Raising a lower bound a few operators at a time: one C=C bond of thiazole

Thiazole (C₃H₃NS, SMILES c1cscn1, with its heavy atoms numbered from the left). Bond lengths in Å: C1–C2 1.36. We keep 4 electrons in 4 atom-centred combinations of RHF/6-31G* orbitals, and freeze the other 40. They are 1 = sp(C1→C2), 2 = sp(C2→C1), 3 = p(C1), 4 = p(C2).

Let a_p and b_p remove an up and a down electron from orbital p, and E_pq = a_p†a_q + b_p†b_q. Then H = Σ h_pq E_pq + ½ Σ (pq|rs) (E_pq E_rs − δ_qr E_ps) is defined by these rounded integrals, with h_pq = h_qp and (pq|rs) = (qp|rs) = (rs|pq). Any others are set to zero. That can drop small repulsion integrals, apart from their mean field, which we add to h. With that and the rounding, this H is only a model of the active space. Energies are in millihartree.
h11 = −1928, h22 = −1975, h33 = −1596, h44 = −1633, h12 = −643, h34 = −164
(11|11) = 845, (11|22) = 551, (11|33) = 601, (11|44) = 396, (22|22) = 834, (22|33) = 396, (22|44) = 591, (33|33) = 566, (33|44) = 323, (44|44) = 555
(12|12) = 17, (13|13) = 71, (14|14) = 3, (23|23) = 3, (24|24) = 71, (34|34) = 6
(11|12) = 25, (22|12) = 26, (33|12) = 3, (33|34) = −6, (44|12) = 4, (44|34) = −7
(12|34) = 6, (13|14) = 8, (13|23) = 5, (13|24) = 23, (14|23) = 3, (14|24) = 5, (23|24) = 7

E₀ is the lowest energy of this finite-basis H for N↑ = 2 up and N↓ = 2 down electrons. Write u_p = a_p†a_p and d_p = b_p†b_p for the occupations. ⟨H⟩ is linear in the moments, the expectation values of normal-ordered products, which make up the reduced density matrices (RDMs). As H is real, we can take the state to be real, so that a product and its adjoint have the same moment. We also average every state over exchanging up and down, so that ⟨d1⟩ = ⟨u1⟩ and so on. Minimizing ⟨H⟩ over all values of the moments that meet a chosen set of necessary conditions is a semidefinite program, and gives a lower bound (the variational 2-RDM method, or bootstrap).

The N-representability conditions that we impose are:
- Sum rules: ⟨(N↑ − 2)X⟩ = ⟨(N↓ − 2)X⟩ = 0, where X is 1, a_p†a_q or b_p†b_q.
- Box bounds: a product of occupations has a moment between 0 and 1, and any other moment is within ±0.5.
- ⟨A†A⟩ ≥ 0 for each single operator A that is a product of one or two creators or annihilators.
- The square O†O has ⟨O†O⟩ ≥ 0 for every real combination O of the operators in a chosen basis, so that their moment matrix ⟨A†B⟩ is positive semidefinite. It has a block for each way of changing N↑ and N↓, up to exchanging them: a†a (with b†b and 1), a†b, aa, ba, a†a†, a†b†, a and a†. Complete blocks give the P (pair), Q (hole pair) and G (particle–hole) conditions.

This H is small enough to diagonalize, so we do that first. To make a trial state, we take the main kets of the exact lowest state, and optimize and round their amplitudes. This trial state, which we don't normalize, gives an upper bound. In its kets, pq creates the singlet pair a_p†b_q† + a_q†b_p†, and pp creates a_p†b_p†.
ψ = 100|12 34⟩ + 90|22 34⟩ + 82|11 34⟩ + 82|11 44⟩ + 78|12 44⟩ + 74|22 33⟩ + 65|12 33⟩ + 60|22 44⟩ + 46|11 33⟩ + 7|13 24⟩ − 5|11 22⟩ − 3|33 44⟩
Its energy is U ≈ −5694.515, and its correlation energy, counted from the determinant of its most occupied natural orbitals, is 41. The orbitals hold 0.97, 1.03, 0.94 and 1.06 electrons. By the gap we mean U minus the lower bound, and by a gain or loss a rise or fall of the lower bound. We also solve with complete blocks beforehand, and use that bound and E₀ to judge our progress and decide when to stop.

We start with the operators that act on a single orbital:
Complete blocks: a, a†
Block a†a: 1, u1, u2, u3, u4, d1, d2, d3, d4
Block a†b: a1†b1, a2†b2, a3†b3, a4†b4
Block ba: b1a1, b2a2, b3a3, b4a4
Block a†b†: a1†b1†, a2†b2†, a3†b3†, a4†b4†
The bound is then −6543.

At each step we look for single operators or small groups that would rule out the current minimizer, and shortlist them, mainly by cheap estimates that use ψ. We try each candidate by solving again, and keep the one that raises the bound most per operator. Those that we show or work through are picked afterwards: the winner, and a sample that favours large gains and violations. Choices are made before rounding, and ties or very near ties are broken arbitrarily. Gains, losses and computed bounds follow from the rounded gaps, so a very small gain or loss shows as zero. Moments, matrix entries, weights and other diagnostics are each rounded from unrounded values, so they can disagree in the last digits, or show as zero when small. Numbers are computed in floating point unless they are called proved. Proved bounds are rounded outwards, and the windows between them come from the printed numbers, as do percentages. By the minimizer we mean the optimal moments, taken near their analytic centre if they aren't unique.

The dual solution is a certificate: it writes ⟨H⟩ as the bound plus nonnegative terms, such as weighted squares. A term's slack is its value in ψ, so the slacks add up to the gap and show where the bound, or ψ, falls short. In a tight certificate, an operator's square can therefore have a large weight only if the operator nearly annihilates ψ. A certificate's split into squares isn't unique, so squares that we quote in different places can come from different splits.

Step 1. The gap is 848. We try 27 candidates, and show 11.
Slack in each block or other part of the certificate, leaving out any that rounds to zero: box bounds 448, single operators 89, a†a 120, a†b 84, ba 42, a†b† 42, a 12, a† 11.
Terms with most slack, taking at most one from each block: the square of u2 + d2 + 0.95 u4 − 1.9 + … with weight 162 has 114; the square of a1†b1 − a2†b2 − 0.87 a3†b3 + 0.86 a4†b4 with weight 40 has 78.
(a) The minimizer has ⟨a1†b3†b1a4⟩ = −0.5 (0.00 in ψ; coefficient 32 in ⟨H⟩, counting every term with this moment), ⟨a1†b4†b1a4⟩ = −0.5 (0.01 in ψ; coefficient 6 in ⟨H⟩), ⟨d4a3†a4⟩ = 0.5 (0.26 in ψ; coefficient −28 in ⟨H⟩), ⟨u1⟩ = 0.5, ⟨u4⟩ = 0.5, ⟨u1d1⟩ = 0, ⟨u3d4⟩ = 0.5 and ⟨u4d4⟩ = 0. For O = a3†b4 − 0.7 a1†b1 + 0.7 a4†b4,
⟨O†O⟩ = [⟨u4⟩ − ⟨u3d4⟩] + 0.49[⟨u1⟩ − ⟨u1d1⟩] + 0.49[⟨u4⟩ − ⟨u4d4⟩] + 1.4⟨a1†b3†b1a4⟩ − 1.4⟨d4a3†a4⟩ + 0.98⟨a1†b4†b1a4⟩ = 0.00 + 0.25 + 0.25 − 0.70 − 0.70 − 0.49 = −1.39, against 0.16 in ψ.
Adding a3†b4 would constrain ⟨a1†b3†b1a4⟩, ⟨a2†b3†b2a4⟩, ⟨d4a3†a4⟩, ⟨d3a3†a4⟩ and ⟨a3†a4⟩, whose box-bound terms have slack 16 + 14 + 7 + 7 + 6 = 50. It gains 43.
(b) The minimizer has ⟨d2a1†a2⟩ = −0.5 (0.25 in ψ; coefficient 104 in ⟨H⟩), ⟨u2⟩ = 0.5, ⟨u1d2⟩ = 0.5, ⟨u2d2⟩ = 0 and ⟨a1†a2⟩ = 0.5. For O = a2†b2† + 0.8 a1†b2†,
⟨O†O⟩ = [1 − 2⟨u2⟩ + ⟨u2d2⟩] + 0.64[1 − ⟨u1⟩ − ⟨u2⟩ + ⟨u1d2⟩] + 1.6[⟨d2a1†a2⟩ − ⟨a1†a2⟩] = 0.00 + 0.32 − 1.60 = −1.28, against less than 0.01 in ψ.
Adding a1†b2† would constrain ⟨a1†b2†b4a4⟩, ⟨a1†b2†b3a3⟩, ⟨a1†a2⟩ and ⟨d2a1†a2⟩, whose box-bound terms have slack 10 + 10 + 5 + 1 = 26. It gains 102.
Gains from other candidates: a1†a2 → 48; a4†a2, b1†b3 and b4†b2 → 163; b3†b4 → 12; b4†b3 → 16; a2†b1 → 42; a4†b3 → 41; a2a1 and a4a3 → 40; b3a4 → 53; a2†b1† → 102.
We keep a1†b2†, which puts a pair into sp(C1→C2) and sp(C2→C1). The operator a1†b2† + a1†b1† puts an electron into the bonding combination of sp(C2→C1) and sp(C1→C2), φ2 + φ1 (where φ_p is orbital p), which already holds 0.99 down electrons. So its square averages to only 0.0050 in ψ, against 0.27 for a1†b2† alone. The new certificate has a1†b2† in the square of a2†b2† + 0.95 a1†b1† + 0.24 a1†b2† + 0.23 a3†b3† + …, with weight 180, and its cross terms with a1†b2† supply 88 of the coefficient 104 of ⟨d2a1†a2⟩ in ⟨H⟩.

Step 2. The gap is 746. We try 27 candidates, and show 9.
(a) The minimizer has ⟨a1†b3†b2a3⟩ = −0.5 (0.00 in ψ; coefficient 20 in ⟨H⟩), ⟨a2†b3†b2a3⟩ = −0.50 (0.01 in ψ; coefficient 6 in ⟨H⟩), ⟨d2a1†a2⟩ = 0.44 (0.25 in ψ; coefficient 104 in ⟨H⟩), ⟨u2⟩ = 0.50, ⟨u3⟩ = 0.50, ⟨u1d2⟩ = 0.49, ⟨u2d2⟩ = 0.01 and ⟨u3d3⟩ = 0.00. For O = a1†b2 + 0.7 a2†b2 − 0.7 a3†b3,
⟨O†O⟩ = [⟨u2⟩ − ⟨u1d2⟩] + 0.49[⟨u2⟩ − ⟨u2d2⟩] + 0.49[⟨u3⟩ − ⟨u3d3⟩] − 1.4⟨d2a1†a2⟩ + 1.4⟨a1†b3†b2a3⟩ + 0.98⟨a2†b3†b2a3⟩ = 0.01 + 0.24 + 0.25 − 0.62 − 0.70 − 0.49 = −1.31, against 0.19 in ψ.
Adding a1†b2 would constrain ⟨a1†b4†b2a4⟩ and ⟨a1†b3†b2a3⟩, whose box-bound terms have slack 10 + 10 = 20. It gains 140.
(b) The minimizer has ⟨a1†b3†b1a4⟩ = −0.5 (0.00 in ψ; coefficient 32 in ⟨H⟩), ⟨u3d4⟩ = 0.50 (0.32 in ψ), ⟨u1⟩ = 0.50, ⟨u4⟩ = 0.50 and ⟨u1d1⟩ = 0.01. For O = a3†b4 − 0.6 a1†b1,
⟨O†O⟩ = [⟨u4⟩ − ⟨u3d4⟩] + 0.36[⟨u1⟩ − ⟨u1d1⟩] + 1.2⟨a1†b3†b1a4⟩ = 0.00 + 0.18 − 0.60 = −0.42, against 0.31 in ψ.
Adding a3†b4 would constrain ⟨a1†b3†b1a4⟩, ⟨a2†b3†b2a4⟩, ⟨d4a3†a4⟩ and ⟨d3a3†a4⟩, whose box-bound terms have slack 16 + 14 + 7 + 7 = 44. It gains 44.
(c) The minimizer has ⟨a1†b3†b1a3⟩ = −0.50 (−0.01 in ψ; coefficient 142 in ⟨H⟩) and ⟨d1a1†a2⟩ = 0.44 (0.24 in ψ; coefficient 100 in ⟨H⟩). For O = a2†b1 + 0.7 a1†b1 − 0.7 a3†b3,
⟨O†O⟩ = [⟨u1⟩ − ⟨u1d2⟩] + 0.49[⟨u1⟩ − ⟨u1d1⟩] + 0.49[⟨u3⟩ − ⟨u3d3⟩] − 1.4⟨d1a1†a2⟩ + 1.4⟨a1†b3†b2a3⟩ + 0.98⟨a1†b3†b1a3⟩ = 0.01 + 0.24 + 0.25 − 0.62 − 0.70 − 0.49 = −1.31, against 0.15 in ψ.
Adding a2†b1 would constrain ⟨a1†b4†b2a4⟩ and ⟨a1†b3†b2a3⟩, whose box-bound terms have slack 10 + 10 = 20. It gains 140.
Gains from other candidates: a1†a3, a2†a4 and b1†b3 → 155; a4†b3 → 42; a2a1 and a4a3 → 40; b4a3 → 49; a1†a2† and a3†a4† → 40; a3†b4† → 33.
We keep a1†b2, which moves an electron from sp(C2→C1) to sp(C1→C2) and flips its spin. The operator a1†b2 + a2†b2 puts an electron into the bonding combination of sp(C1→C2) and sp(C2→C1), φ1 + φ2, which already holds 0.99 up electrons. So its square averages to only 0.0058 in ψ, against 0.24 for a1†b2 alone. The new certificate has a1†b2 in the square of a1†b2 + 0.87 a2†b2 − 0.03 a1†b1 − 0.012 a4†b4 + …, with weight 827, and its cross terms with a1†b2 supply all of the coefficient 20 of ⟨a1†b4†b2a4⟩ in ⟨H⟩.

Step 3. The gap is 606. We try 25 candidates, and show 13.
Slack by part: box bounds 284, a†a 163, a†b 81, ba 13, a†b† 42, a 6, a† 17.
Terms with most slack: the square of u4 + d4 + 0.7 u2 − 1.63 + … with weight 219 has 119; the square of a3†b3 − 0.9 a1†b1 − 0.79 a4†b4 + 0.56 a2†b2 + … with weight 42 has 77; 92(0.5 + ⟨a1†b4†b2a3⟩) has 47.
(a) The minimizer has ⟨a1†b2†b4a3⟩ = −0.5 (0.01 in ψ; coefficient 92 in ⟨H⟩) and ⟨a2†b2†b4a3⟩ = −0.5 (0.00 in ψ; coefficient 28 in ⟨H⟩). For A = a3†b4†, B = a1†b2† and C = a2†b2†,
⟨A†A⟩ = 1 − ⟨u3⟩ − ⟨u4⟩ + ⟨u3d4⟩ = 0.37
⟨A†B⟩ = ⟨a1†b2†b4a3⟩ = −0.5, ⟨B†B⟩ = 1 − ⟨u1⟩ − ⟨u2⟩ + ⟨u1d2⟩ = 0.30
⟨A†C⟩ = ⟨a2†b2†b4a3⟩ = −0.5, ⟨B†C⟩ = −⟨a1†a2⟩ + ⟨d2a1†a2⟩ = −0.26, ⟨C†C⟩ = 1 − 2⟨u2⟩ + ⟨u2d2⟩ = 0.22
So O = A + 0.9B + 0.9C has ⟨O†O⟩ = −1.4, against 0.33 in ψ.
Adding a3†b4† would constrain ⟨a1†b2†b4a3⟩, ⟨a1†b1†b4a3⟩, ⟨a2†b2†b4a3⟩, ⟨d4a3†a4⟩ and ⟨d3a3†a4⟩, whose box-bound terms have slack 47 + 16 + 14 + 7 + 7 = 91. It gains 58.
(b) The minimizer has ⟨a1†b3†b2a4⟩ = −0.5 (−0.01 in ψ; coefficient 12 in ⟨H⟩), ⟨u2⟩ = 0.50, ⟨u3⟩ = 0.50, ⟨u1d2⟩ = 0.29 and ⟨u3d4⟩ = 0.37. For O = a4†b3 − 0.9 a1†b2,
⟨O†O⟩ = [⟨u3⟩ − ⟨u3d4⟩] + 0.81[⟨u2⟩ − ⟨u1d2⟩] + 1.8⟨a1†b3†b2a4⟩ = 0.13 + 0.17 − 0.90 = −0.60, against 0.33 in ψ.
Adding a4†b3 would constrain ⟨a1†b3†b1a4⟩, ⟨a2†b3†b2a4⟩, ⟨d4a3†a4⟩, ⟨d3a3†a4⟩ and ⟨a1†b3†b2a4⟩, whose box-bound terms have slack 16 + 14 + 7 + 7 + 6 = 50. It gains 46.
(c) The minimizer has ⟨a1†b4†b2a3⟩ = −0.5 (0.01 in ψ; coefficient 92 in ⟨H⟩), ⟨a2†b3†b2a4⟩ = −0.5 (0.00 in ψ; coefficient 28 in ⟨H⟩), ⟨u4⟩ = 0.50, ⟨u2d2⟩ = 0.22 and ⟨d2a1†a2⟩ = 0.24. For O = a3†b4 − 0.8 a1†b2 − 0.7 a2†b2,
⟨O†O⟩ = [⟨u4⟩ − ⟨u3d4⟩] + 0.64[⟨u2⟩ − ⟨u1d2⟩] + 0.49[⟨u2⟩ − ⟨u2d2⟩] + 1.6⟨a1†b4†b2a3⟩ + 1.4⟨a2†b3†b2a4⟩ − 1.12⟨d2a1†a2⟩ = 0.13 + 0.13 + 0.14 − 0.80 − 0.70 − 0.27 = −1.37, against 0.23 in ψ.
Adding a3†b4 would constrain ⟨a1†b4†b2a3⟩, ⟨a1†b3†b1a4⟩, ⟨a2†b3†b2a4⟩, ⟨d4a3†a4⟩ and ⟨d3a3†a4⟩, whose box-bound terms have slack 47 + 16 + 14 + 7 + 7 = 91. It gains 72.
Gains from other candidates: a1†a2 → 17; a2†a1 → 14; a3†a1, b3†b1 and b4†b2 → 101; a4†a3 → 21; b1†b2 → 17; b3†b4 → 20; b4†b3 → 21; a2†b1 → 70; b1a2 → 45; a2†b1† → 13.
We keep a3†b4, which moves an electron from p(C2) to p(C1) and flips its spin.

Step 4. The gap is 534. We try 24 candidates, and show 7.
(a) The minimizer has ⟨d4a1†a2⟩ = −0.22 (0.26 in ψ; coefficient 16 in ⟨H⟩), ⟨u1d4⟩ = 0.49 (0.28 in ψ), ⟨u1⟩ = 0.50, ⟨u2⟩ = 0.50, ⟨u4⟩ = 0.50, ⟨u1u2⟩ = 0.13 and ⟨a1†a2⟩ = 0.50. For O = d1 − 0.9 b1†b2 − 0.8 u4,
⟨O†O⟩ = ⟨u1⟩ + 0.81[⟨u2⟩ − ⟨u1u2⟩] + 0.64⟨u4⟩ − 1.8⟨a1†a2⟩ − 1.6⟨u1d4⟩ + 1.44⟨d4a1†a2⟩ = 0.50 + 0.30 + 0.32 − 0.90 − 0.78 − 0.32 = −0.88, against 0.28 in ψ.
Adding b1†b2 gains 18.
(b) The minimizer has ⟨a1†b3†b2a4⟩ = −0.5 (−0.01 in ψ; coefficient 12 in ⟨H⟩) and ⟨a1†b4†b2a4⟩ = 0.30 (0.00 in ψ; coefficient 20 in ⟨H⟩). For A = a1†b2, B = a4†b3 and C = a4†b4,
⟨A†A⟩ = ⟨u2⟩ − ⟨u1d2⟩ = 0.24
⟨A†B⟩ = −⟨a1†b3†b2a4⟩ = 0.5, ⟨B†B⟩ = ⟨u3⟩ − ⟨u3d4⟩ = 0.19
⟨A†C⟩ = −⟨a1†b4†b2a4⟩ = −0.30, ⟨B†C⟩ = ⟨a3†a4⟩ − ⟨d4a3†a4⟩ = 0.24, ⟨C†C⟩ = ⟨u4⟩ − ⟨u4d4⟩ = 0.38
So O = A − B + 0.6C has ⟨O†O⟩ = −1.1, against 0.23 in ψ.
Adding a4†b3 gains 73.
Gains from other candidates: a2†a4, a3†a1 and b3†b1 → 85; a3†a4 → 23; b1a2 → 49; a3†b4† → 68; a4†b3† → 47.
We keep a4†b3, which moves an electron from p(C1) to p(C2) and flips its spin. The operator a4†b3 + 0.9 a3†b3 puts an electron into the bonding combination of p(C2) and p(C1), φ4 + 0.9φ3, which already holds 0.98 up electrons. So its square averages to only 0.018 in ψ, against 0.15 for a4†b3 alone. The new certificate has a4†b3 in the square of a4†b3 + 0.85 a3†b3 − 0.68 a4†b4 − 0.09 a1†b2 + …, with weight 70, and its cross terms with a4†b3 supply all of the coefficient 12 of ⟨a1†b3†b2a4⟩ in ⟨H⟩.

In tables, O combines the new operators, and perhaps some already in the basis, so that its square has a negative average at the minimizer.

Step 5. The gap is 461. We try 23 candidates, and show 6.
The off-diagonal moments that lower the minimizer's energy most, relative to ψ, are ⟨a1†b3†b1a3⟩ = −0.35 (−0.01 in ψ; coefficient 142 in ⟨H⟩), ⟨a2†b4†b2a4⟩ = −0.35 (−0.01 in ψ; coefficient 142 in ⟨H⟩), ⟨a1†b2†b4a3⟩ = −0.5 (0.01 in ψ; coefficient 92 in ⟨H⟩) and ⟨a1†a2†a4a3⟩ = −0.5 (0.00 in ψ; coefficient 80 in ⟨H⟩).
add | O | ⟨O†O⟩ | in ψ | gain
a1†a2 | a1†a2 − 0.7 u1 + 0.7 d4 | −1.4 | 0.41 | 47
a1†a2, a2†a1, b3†b4 | b3†b4 + 0.8 a1†a2 + 0.8 a2†a1 − 0.8 d3 | −3.3 | 0.88 | 246
a1†b4, a3†b2 | a1†b4 − a3†b2 | −1.0 | 0.51 | 46
a2†b3, a4†b1 | a2†b3 − a4†b1 | −1.0 | 0.43 | 46
b2a1 | b1a1 − b2a1 | −1.0 | 0.01 | 100
a4†b3† | a1†b1† + a4†b3† | −1.0 | 0.55 | 61
We keep b2a1, which takes a pair from sp(C1→C2) and sp(C2→C1). The operator b2a1 − b2a2 takes an electron from the antibonding combination of sp(C1→C2) and sp(C2→C1), φ1 − φ2, which holds only 0.007 up electrons. So its square averages to only 0.0053 in ψ, against 0.27 for b2a1 alone. The new certificate has b2a1 in the square of b2a1 − 0.73 b1a1 − 0.35 b2a2 − 0.04 b4a4 + …, with weight 748.

Step 6. The gap is 361. We try 22 candidates, and show 7.
Terms with most slack: the square of u2 + d2 + 0.88 u4 − 2.04 + … with weight 186 has 95; 92(0.5 + ⟨a1†b2†b4a3⟩) has 47.
(a) The minimizer has ⟨a1†a2†a4a3⟩ = −0.5 (0.00 in ψ; coefficient 80 in ⟨H⟩), ⟨u1⟩ = 0.50, ⟨u2⟩ = 0.50, ⟨u3⟩ = 0.50, ⟨u4⟩ = 0.50, ⟨u1u2⟩ = 0.00 and ⟨u3u4⟩ = 0.00. For O = a1†a2† + a3†a4†,
⟨O†O⟩ = [1 − ⟨u1⟩ − ⟨u2⟩ + ⟨u1u2⟩] + [1 − ⟨u3⟩ − ⟨u4⟩ + ⟨u3u4⟩] + 2⟨a1†a2†a4a3⟩ = 0.00 + 0.00 − 1.00 = −1.00, against less than 0.01 in ψ.
Adding a1†a2† and a3†a4† would constrain ⟨a1†a2†a4a3⟩, whose box-bound term has slack 40. They gain 39.
(b) The minimizer has ⟨a1†b2†b4a3⟩ = −0.5 (0.01 in ψ; coefficient 92 in ⟨H⟩) and ⟨a1†b1†b4a3⟩ = −0.5 (0.00 in ψ; coefficient 32 in ⟨H⟩). For A = a3†b4†, B = a1†b1† and C = a1†b2†,
⟨A†A⟩ = 1 − ⟨u3⟩ − ⟨u4⟩ + ⟨u3d4⟩ = 0.29
⟨A†B⟩ = ⟨a1†b1†b4a3⟩ = −0.5, ⟨B†B⟩ = 1 − 2⟨u1⟩ + ⟨u1d1⟩ = 0.24
⟨A†C⟩ = ⟨a1†b2†b4a3⟩ = −0.5, ⟨B†C⟩ = −⟨a1†a2⟩ + ⟨d1a1†a2⟩ = −0.25, ⟨C†C⟩ = 1 − ⟨u1⟩ − ⟨u2⟩ + ⟨u1d2⟩ = 0.27
So O = A + 0.9B + 0.9C has ⟨O†O⟩ = −1.5, against 0.33 in ψ.
Adding a3†b4† would constrain ⟨a1†b2†b4a3⟩, ⟨a1†b1†b4a3⟩ and ⟨a2†b2†b4a3⟩, whose box-bound terms have slack 47 + 16 + 14 = 77. It gains 75.
Gains from other candidates: a1†a2 → 2; a2†a1 → 1; a2†a4, a3†a1 and b3†b1 → 59; b4a3 → 63; a4†b3† → 35.
We keep a3†b4†, which puts a pair into p(C1) and p(C2). The operator a3†b4† + 0.9 a3†b3† puts an electron into the bonding combination of p(C2) and p(C1), φ4 + 0.9φ3, which already holds 0.98 down electrons. So its square averages to only 0.027 in ψ, against 0.32 for a3†b4† alone. The new certificate has a3†b4† in the square of a3†b3† + 0.56 a3†b4† − 0.35 a4†b4† + 0.33 a1†b2† + …, with weight 250, and its cross terms with a3†b4† supply all of the coefficient 92 of ⟨a1†b2†b4a3⟩ in ⟨H⟩.

Step 7. The gap is 286.1. We try 22 candidates, and show 11.
Slack by part: box bounds 116, single operators 38, a†a 104, a†b 18, ba 2, a†b† 8.
(a) The minimizer has ⟨u1d4⟩ = 0.50 (0.28 in ψ), ⟨d4a1†a2⟩ = 0.00 (0.26 in ψ; coefficient 16 in ⟨H⟩), ⟨u1⟩ = 0.50, ⟨u2⟩ = 0.50, ⟨u4⟩ = 0.50, ⟨u1u2⟩ = 0.00 and ⟨a1†a2⟩ = 0.50. For O = d1 − 0.7 u4 − 0.7 b1†b2,
⟨O†O⟩ = ⟨u1⟩ + 0.49⟨u4⟩ + 0.49[⟨u2⟩ − ⟨u1u2⟩] − 1.4⟨u1d4⟩ − 1.4⟨a1†a2⟩ + 0.98⟨d4a1†a2⟩ = 0.50 + 0.25 + 0.25 − 0.70 − 0.70 + 0.00 = −0.40, against 0.17 in ψ.
Adding b1†b2 would constrain ⟨d3a1†a2⟩ and ⟨u3a1†a2⟩, whose box-bound terms have slack 1 + 1 = 2. It gains 3.0. The new minimizer satisfies this square mainly by moving ⟨d4a1†a2⟩ from 0.00 to 0.50.
(b) The minimizer has ⟨a1†b3†b4a2⟩ = −0.5 (0.21 in ψ; coefficient 24 in ⟨H⟩), ⟨a1†b4†b3a2⟩ = −0.5 (0.26 in ψ; coefficient 24 in ⟨H⟩), ⟨d3a1†a2⟩ = 0.5 (0.23 in ψ; coefficient 12 in ⟨H⟩), ⟨u1d3⟩ = 0, ⟨u2d3⟩ = 0.50, ⟨u2d4⟩ = 0.00, ⟨d1a3†a4⟩ = 0.24 and ⟨d2a3†a4⟩ = 0.24. For O = b3a1 + 0.8 b4a2 − 0.7 b3a2 − 0.4 b4a1,
⟨O†O⟩ = ⟨u1d3⟩ + 0.64⟨u2d4⟩ + 0.49⟨u2d3⟩ + 0.16⟨u1d4⟩ + 1.6⟨a1†b3†b4a2⟩ − 1.4⟨d3a1†a2⟩ − 0.8⟨d1a3†a4⟩ − 1.12⟨d2a3†a4⟩ − 0.64⟨d4a1†a2⟩ + 0.56⟨a1†b4†b3a2⟩ = 0.33 (diagonal) − 2.24 (cross terms) = −1.91, against 0.07 in ψ.
Adding b3a1, b4a1, b3a2 and b4a2 would constrain ⟨a1†b4†b3a2⟩, ⟨a1†b3†b4a2⟩ and ⟨d3a1†a2⟩, whose box-bound terms have slack 18 + 17 + 1 = 36. They gain 93.7.
Gains from other candidates: a1†a2 → 3.0; a1†a2 and b3†b4 → 15.6; a3†a4 and b1†b2 → 15.6; a2†b1 → 7.9; a2a1 and a4a3 → 40.0; b3a4 → 7.8; a1†a2† and a3†a4† → 40.0; a2†b1† → 5.2; a3†b1†, a3†b2†, a4†b1† and a4†b2† → 92.9.
We keep b3a1, b4a1, b3a2 and b4a2. To see why b4a2 and b4a1 go together, note that b4a2|22 34⟩ = b4a1|12 34⟩. These kets have amplitudes 90 and 100 in ψ, so they cancel in b4a2 − 0.9 b4a1. Its square averages to 0.0055 in ψ, against 0.25 for b4a2 alone. The new certificate has b4a1 in the square of b4a2 − 0.86 b4a1 + 0.03 b3a1 − 0.03 b3a2, with weight 414, and its cross terms with b4a1 supply all of the coefficient 24 of ⟨a1†b4†b3a2⟩ in ⟨H⟩.

Step 8. The gap is 192.4. We try 24 candidates, and show 15.
Terms with most slack: the square of u4 + d4 + 0.76 u2 − 1.63 + … with weight 137 has 90; 80(0.5 + ⟨a1†a2†a4a3⟩) has 40.
(a) The minimizer has ⟨u3a1†a2⟩ = 0.5 (0.23 in ψ; coefficient −8 in ⟨H⟩), ⟨u1u3⟩ = 0.06 (0.22 in ψ), ⟨u1⟩ = 0.49, ⟨u2⟩ = 0.51, ⟨u3⟩ = 0.47, ⟨u1u2⟩ = 0.00 and ⟨a1†a2⟩ = 0.49. For O = b1†b2 − 0.7 d1 − 0.7 d3,
⟨O†O⟩ = [⟨u2⟩ − ⟨u1u2⟩] + 0.49⟨u1⟩ + 0.49⟨u3⟩ − 1.4⟨a1†a2⟩ − 1.4⟨u3a1†a2⟩ + 0.98⟨u1u3⟩ = 0.51 + 0.24 + 0.23 − 0.69 − 0.70 + 0.06 = −0.35, against 0.18 in ψ.
Adding b1†b2 gains 9.0.
(b) The minimizer has ⟨a1†a2†a4a3⟩ = −0.5 (0.00 in ψ; coefficient 80 in ⟨H⟩) and ⟨u3u4⟩ = 0.00. For O = a2a1 + a4a3,
⟨O†O⟩ = ⟨u1u2⟩ + ⟨u3u4⟩ + 2⟨a1†a2†a4a3⟩ = 0.00 + 0.00 − 1.00 = −1.00, against less than 0.01 in ψ.
Adding a2a1 and a4a3 gains 39.9.
(c) The minimizer has ⟨a1†b2†b3a4⟩ = −0.5 (0.01 in ψ; coefficient 12 in ⟨H⟩), ⟨u1d1⟩ = 0.21, ⟨u1d2⟩ = 0.28, ⟨u3d4⟩ = 0.29, ⟨d1a1†a2⟩ = 0.24 and ⟨a1†b1†b4a3⟩ = 0.07. For O = b2a1 + 0.9 b3a4 − 0.6 b1a1,
⟨O†O⟩ = ⟨u1d2⟩ + 0.81⟨u3d4⟩ + 0.36⟨u1d1⟩ + 1.8⟨a1†b2†b3a4⟩ − 1.2⟨d1a1†a2⟩ − 1.08⟨a1†b1†b4a3⟩ = 0.28 + 0.23 + 0.08 − 0.90 − 0.29 − 0.08 = −0.68, against 0.34 in ψ.
Adding b3a4 gains 7.8.
Gains from other candidates: a1†a2 → 9.0; a2†a1 → 7.5; a2†a3 and a4†a1 → 34.3; b2†b1 → 7.5; b4†b3 → 0.5; a2†b1 → 7.9; b1a2 and b4a3 → 8.4; b2a3 → 6.8; b2a4 → 7.2; a1†a2† and a3†a4† → 39.9; a2†b1† → 5.3; a4†b3† → 5.2.
We keep a2a1 and a4a3. The new certificate has a2a1 in the square of a4a3 + 0.76 a2a1, with weight 53, and its cross terms with a2a1 supply all of the coefficient 80 of ⟨a1†a2†a4a3⟩ in ⟨H⟩.

Step 9. The gap is 152.5. We try 24 candidates.
Off the diagonal, the energy is lowered most by ⟨a1†a4†a3a2⟩ = 0.5 (0.25 in ψ; coefficient −68 in ⟨H⟩), ⟨u1a3†a4⟩ = 0.5 (0.23 in ψ; coefficient −32 in ⟨H⟩) and ⟨a1†a3†a4a2⟩ = −0.5 (0.22 in ψ; coefficient 12 in ⟨H⟩).
As a check, we then solve for each operator not yet in block a†a, with these gains: a1†a2 → 9.1; a1†a3 → 0.0; a1†a4 → 0.0; a2†a1 → 7.6; a2†a3 → 0.0; a2†a4 → 0.0; a3†a1 → 0.0; a3†a2 → 0.0; a3†a4 → 2.2; a4†a1 → 0.0; a4†a2 → 0.0; a4†a3 → 0.5; b1†b2 → 9.1; b1†b3 → 0.0; b1†b4 → 0.0; b2†b1 → 7.6; b2†b3 → 0.0; b2†b4 → 0.0; b3†b1 → 0.0; b3†b2 → 0.0; b3†b4 → 2.2; b4†b1 → 0.0; b4†b2 → 0.0; b4†b3 → 0.5.
And for each not yet in block ba: b1a2 → 0.0; b1a3 → 1.1; b2a3 → 6.6; b4a3 → 2.1; b1a4 → 1.5; b2a4 → 7.2; b3a4 → 7.7.
And for each not yet in block a†b†: a1†b3† → 0.0; a1†b4† → 0.0; a2†b1† → 5.3; a2†b3† → 0.0; a2†b4† → 0.0; a3†b1† → 0.0; a3†b2† → 0.0; a4†b1† → 0.0; a4†b2† → 0.0; a4†b3† → 5.2.
The best of these is also the best of our candidates. We keep a1†a2, which moves an electron from sp(C2→C1) to sp(C1→C2).

If a square averages to −v at the minimizer, forcing it up to zero should raise the bound by about kv²/2, where k is its stiffness. A new operator often gains more than that, since it allows other squares too. One extra solve gives the stiffness of every square: 1/k = gᵀ(∇²Φ)⁻¹g, where g is the gradient of that average with respect to the independent moments, and Φ = −μ Σ log det is the interior-point solver's barrier, summed over the blocks and scalar inequalities, at the central path's point with μ = gap/200. These estimates can be a poor guide, so we leave them out at steps where box bounds account for much of the gap, and out of a step's table, or its set of worked examples, if that has an estimate far above the gap.

Step 10. The gap is 143.4. We try 23 candidates, and show 10.
Terms with most slack: the square of d4 + 0.88 u4 − 0.77 u1 − 1.01 + … with weight 145 has 75; 68(0.5 − ⟨a1†a4†a3a2⟩) has 17.
(a) The minimizer has ⟨u4a1†a2⟩ = 0.49 (0.26 in ψ; coefficient −4 in ⟨H⟩), ⟨u2u4⟩ = 0.07 (0.26 in ψ), ⟨u1u4⟩ = 0.46 (0.27 in ψ), ⟨u1⟩ = 0.49, ⟨u2⟩ = 0.51, ⟨u4⟩ = 0.53, ⟨u1u2⟩ = 0 and ⟨a1†a2⟩ = 0.50. For O = b2†b1 − 0.9 d4 + 0.6 d1 − 0.6 d2,
⟨O†O⟩ = [⟨u1⟩ − ⟨u1u2⟩] + 0.81⟨u4⟩ + 0.36⟨u1⟩ + 0.36⟨u2⟩ − 1.8⟨u4a1†a2⟩ − 1.2⟨a1†a2⟩ − 1.08⟨u1u4⟩ + 1.08⟨u2u4⟩ − 0.72⟨u1u2⟩ = 1.28 (diagonal) − 1.90 (cross terms) = −0.62, against 0.21 in ψ.
Adding b2†b1 would give the enlarged matrix the lowest eigenvalue −0.32, whose eigenvector's square has stiffness 3000, which suggests a gain of 154, except that a gain can't exceed the gap. It gains 80.6.
(b) For O = u4 − 0.7 a1†a2 − 0.7 a2†a1,
⟨O†O⟩ = ⟨u4⟩ + 0.49[⟨u2⟩ − ⟨u1u2⟩] + 0.49[⟨u1⟩ − ⟨u1u2⟩] − 2.8⟨u4a1†a2⟩ = 0.53 + 0.25 + 0.24 − 1.37 = −0.35, against 0.29 in ψ.
Adding a2†a1 would give eigenvalue −0.35 and stiffness 2400, so we expect 147, except that a gain can't exceed the gap. It gains 86.1.
Gains from other candidates: a2†a3, b3†b2 and b4†b1 → 11.2; a4†a3 → 12.0; b4†b3 → 1.7; a2†b1 → 7.3; a4a1 and a4a2 → 61.8; b3a4 → 8.2; a1†a3† and a2†a3† → 61.8; a1†a3†, a2†a3† and a2†a4† → 69.4.
We keep a2†a1, which moves an electron from sp(C1→C2) to sp(C2→C1). Note that a2†a1|12 34⟩ = u2|22 34⟩. These kets have amplitudes 100 and 90 in ψ, so they cancel in a2†a1 − 1.1 u2. Its square averages to 0.023 in ψ, against 0.49 for a2†a1 alone. The new certificate has a2†a1 in the square of u1 − 0.83 a1†a2 + 0.81 a2†a1 − 0.68 u2 + 0.27 + …, with weight 658, and its cross terms with a2†a1 supply −443 of the coefficient −2572 of ⟨a1†a2⟩ in ⟨H⟩.

Step 11. The gap is 57.3. We try 22 candidates, and show 9.
Terms with most slack: 68(0.5 − ⟨a1†a4†a3a2⟩) has 17; 12(0.5 + ⟨a1†a3†a4a2⟩) has 9.
Off the diagonal, the energy is lowered most by ⟨a1†a4†a3a2⟩ = 0.5 (0.25 in ψ; coefficient −68 in ⟨H⟩), ⟨a2†b4†b2a4⟩ = −0.08 (−0.01 in ψ; coefficient 142 in ⟨H⟩) and ⟨a1†b3†b1a3⟩ = −0.08 (−0.01 in ψ; coefficient 142 in ⟨H⟩).
add | O | ⟨O†O⟩ | in ψ | gain
a3†a4 | a2†a1 + a3†a4 − 0.7 | −0.82 | 0.58 | 16.9
a4†a3 | u1 − a1†a2 − a4†a3 | −1.5 | 0.45 | 19.7
a3a1, a4a1, a4a2 | a3a1 − 0.8 a4a1 + 0.8 a4a2 | −1.4 | 0.20 | 6.7
a4a1, a3a2 | a4a1 − a3a2 | −0.48 | 0.009 | 16.2
b1a2, b4a3 | b1a2 + 0.9 b4a3 − 0.6 b2a2 | −0.71 | 0.33 | 10.6
b1a4 | b4a2 − 0.8 b3a2 − 0.5 b1a4 | −0.049 | 0.10 | 1.1
b3a4 | b2a1 + 0.9 b3a4 − 0.6 b2a2 | −0.71 | 0.33 | 9.7
a1†a4†, a2†a3† | a1†a4† − a2†a3† | −0.48 | 0.009 | 16.2
a4†b3† | a1†b2† + a4†b3† | −0.41 | 0.61 | 5.0
We keep a4†a3, which moves an electron from p(C1) to p(C2). The new certificate has a4†a3 in the square of a4†a3 − 0.99 d2 − 0.46 a2†a1 + 1.11 + …, with weight 75, and its cross terms with a4†a3 supply all of the coefficient −68 of ⟨a1†a4†a3a2⟩ in ⟨H⟩.

Step 12. The gap is 37.6. We try 22 candidates, and show 8.
Terms with most slack: the square of a4†b3 + 0.68 a3†b3 − 0.5 a3†b4 − 0.48 a4†b4 + … with weight 276 has 10; 12(0.5 + ⟨a1†b2†b3a4⟩) has 6; the square of d2 + 0.81 u4 + 0.78 d1 − 1.06 + … with weight 130 has 5.
Off the diagonal, the energy is lowered most by ⟨a2†b4†b2a4⟩ = −0.10 (−0.01 in ψ; coefficient 142 in ⟨H⟩), ⟨a1†b3†b1a3⟩ = −0.10 (−0.01 in ψ; coefficient 142 in ⟨H⟩) and ⟨a1†b2†b4a3⟩ = −0.10 (0.01 in ψ; coefficient 92 in ⟨H⟩).
add | lowest eigenvector of the enlarged matrix | eigenvalue −v | eigenvector's square in ψ | k | kv²/2 | gain
a4†a1, a4†a2, b2†b3 | 0.7 a4†a1 + 0.6 b2†b3 − 0.4 a4†a2 | −0.37 | 0.12 | 760 | 52 | 6.3
a1†b3, a4†b1, a4†b2 | 0.7 a4†b2 − 0.6 a1†b3 − 0.4 a4†b1 | −0.35 | 0.13 | 850 | 52 | 7.3
a2†b1 | 0.6 a2†b1 − 0.4 a3†b3 + 0.3 a4†b4 + 0.3 a3†b4 + … | −0.21 | 0.019 | 790 | 17 | 9.6
b1a3 | 0.6 b3a2 + 0.5 b1a3 − 0.4 b4a1 − 0.4 b4a2 + … | −0.045 | 0.069 | 1600 | 1.6 | 1.8
b2a3 | 0.7 b3a1 − 0.6 b3a2 + 0.4 b2a3 + 0.1 b4a1 + … | −0.078 | 0.044 | 2400 | 7.3 | 7.8
b3a4 | 0.6 b3a4 + 0.6 b2a1 − 0.3 b1a1 − 0.3 b2a2 + … | −0.44 | 0.039 | 860 | 83 | 9.7
a2†b1† | 0.7 a2†b1† + 0.6 a3†b4† + 0.2 a3†b3† + 0.2 a4†b4† + … | −0.31 | 0.074 | 820 | 39 | 4.8
a4†b3† | 0.7 a4†b3† + 0.7 a1†b2† + 0.2 a3†b3† + 0.2 a4†b4† + … | −0.31 | 0.064 | 800 | 38 | 4.8
We keep b3a4, which takes a pair from p(C1) and p(C2). Note that b4a4|12 44⟩ = b3a4|12 34⟩. These kets have amplitudes 78 and 100 in ψ, so they cancel in b4a4 − 0.78 b3a4. Its square averages to 0.0045 in ψ, against 0.21 for b4a4 alone. The new certificate has b3a4 in the square of b4a4 − 0.52 b3a4 − 0.39 b3a3 − 0.09 b2a1 + …, with weight 129, and its cross terms with b3a4 supply all of the coefficient 12 of ⟨a1†b2†b3a4⟩ in ⟨H⟩.

Steps 13 to 19, showing only what we keep:
step | gap | add | O | ⟨O†O⟩ | in ψ | gain
13 | 27.89 | a2†b1 | a2†b1 + 0.9 a1†b2 + 0.9 a4†b4 − 0.7 a4†b3 | −0.41 | 0.074 | 10.08
14 | 17.81 | b3†b4 | u3 − 0.9 d4 + 0.8 a4†a3 − 0.5 b3†b4 − 0.36 u2 | −0.021 | 0.030 | 3.97
15 | 13.84 | b1†b2 | b1†b2 − 0.9 d1 − 0.9 b3†b4 + 0.8 d3 | −0.15 | 0.037 | 3.23
16 | 10.61 | b2a4 | b3a2 − 0.8 b3a1 − 0.4 b4a2 − 0.2 b2a4 | −0.0087 | 0.010 | 0.95
17 | 9.66 | b2a3 | b4a2 − 0.8 b4a1 + 0.7 b2a4 − 0.6 b2a3 | −0.015 | 0.013 | 1.85
18 | 7.81 | b4†b3 | d4 − 0.7 b1†b2 − 0.63 d2 + 0.55 b3†b4 − 0.5 b4†b3 + 0.23 a4†a3 | −0.0031 | 0.0069 | 1.20
19 | 6.61 | b1a3 | b3a1 + b1a3 − 0.8 b3a2 − 0.8 b2a3 | −0.018 | 0.0053 | 1.02

With 23 operators added, the bound is −5700.11 and the gap is 5.59. We stop here to keep the program small.

Gains from completing one block: a†a → 4.03; a†b → 0.39; aa → 0.47; ba → 0.49; a†a† → 0.47; a†b† → 0.62.
Completing every block, which gives all of P, Q and G, would leave a gap of 0.991. Adding the T1 and T2 conditions as well, ⟨O†O + OO†⟩ ≥ 0 for every cubic O, would leave 0.032.

For a proof in whole numbers, we take the conditions that we chose, and leave out operators or split blocks wherever that loses little. We then search for whole numbers near their sum-of-squares certificate for 4⟨H⟩, by lattice reduction and simulated annealing. Each Gram matrix Z below is given by its lower triangle. It is positive semidefinite, since in Gaussian elimination every pivot is positive, and so Σ Z_AB ⟨A†B⟩ ≥ 0.

1: 5687
u2: −2961 2630
u1: −723 −638 2250
a2†a1: 959 −1699 1602 1798
d4: −2065 1194 −488 −760 1364
d2: −2457 1394 −59 −711 829 1316
a1†a2: −984 1399 −1209 −1391 724 621 1111
d1: −2082 707 640 49 522 1003 42 1027
u4: −1067 565 −184 −320 695 406 328 280 366
b3†b4: −873 323 26 −83 562 284 133 259 299 272
b4†b3: 659 −309 91 167 −426 −264 −171 −194 −216 −185 141
a4†a3: 441 −76 −129 −78 −265 −112 13 −154 −154 −149 89 97
b1†b2: 42 225 −329 −327 0 87 225 −69 −20 −58 11 61 95
Pivots: 5687, 1088, 1213, 11, 130, 1.6, 0.20, 2.0, 1.6, 0.16, 0.14, 0.06, 0.01

a1†b1: 569
a4†b3: −272 522
a1†b2: −374 222 502
a2†b2: 157 −233 106 428
a4†b4: −12 −272 −191 −75 328
a2†b1: 76 224 −21 −211 −152 322
a3†b4: −212 −10 186 −98 91 46 309
a3†b3: −50 95 −162 −137 65 −55 −161 257
Pivots: 569, 392, 251, 117, 10, 0.15, 5.5, 0.08

a4a3: 1156
a2a1: 160 858
Pivots: 1156, 836

b2a1: 1333
b2a2: −812 538
b3a4: 24 −42 515
b1a1: −695 381 −49 412
b3a3: −92 25 −369 128 334
b4a4: −89 115 −326 23 182 258
Pivots: 1333, 43, 497, 0.22, 3.2, 0.004

b4a1: 817
b2a3: 594 571
b1a3: −420 −472 441
b4a2: −573 −407 288 408
b3a2: −252 −125 5 160 260
b3a1: −125 −182 234 100 −165 256
b2a4: −303 −224 141 209 132 4 127
Pivots: 817, 139, 26, 4.5, 17, 0.26, 0.02

a1†b2†: 257
a1†b1†: 174 197
a4†b4†: 129 −11 193
a2†b2†: 119 −7 169 152
a3†b4†: 184 113 109 98 142
a3†b3†: 132 156 −19 −13 93 136
Pivots: 257, 79, 6.1, 0.03, 6.3, 0.25

Sum rules: (N↑ − 2)(−8019 + 2990 u1 − 32 a1†a2 + 1894 u2 + 1250 u3 − 522 u4 + 2060 d1 + 1322 b1†b2 + 286 d2 + 2051 d3 + 324 b3†b4 + 707 d4)
Subtract the averages of all these from 4⟨H⟩. For example, these coefficients of 4⟨H⟩ split as follows:
⟨a1†a2⟩: −10288 = −5920 (a†a) − 1170 (a†b) − 586 (a†b†) − 2612 (sum rules)
⟨a3†a4⟩: −2624 = −706 (a†a) − 866 (a†b) − 404 (a†b†) − 648 (sum rules)
⟨d1a1†a2⟩: 400 = −476 (a†a) + 596 (a†b) − 1390 (ba) + 348 (a†b†) + 1322 (sum rules)
⟨a1†a4†a3a2⟩: −272 = −272 (a†a)
⟨a1†b2†b1a2⟩: 136 = 450 (a†a) − 314 (a†b)
⟨d2a1†a2⟩: 416 = 270 (a†a) + 210 (a†b) − 1624 (ba) + 238 (a†b†) + 1322 (sum rules)
The remainder is −22802 + 804⟨u1u2⟩ + 1162⟨u3u4⟩, which by the box bounds is at least −22802.
So E₀ ≥ −22802/4. The computed bound was −5700.11, so this shorter proof gives up 0.39.

With the trial state, we have proved −5700.50 ≤ E₀ ≤ −5694.51, a window of 5.99, or 15% of ψ's correlation energy. Our earlier diagonalization gave E₀ ≈ −5694.55, so the lower bound is off by 5.95 and the upper by 0.04.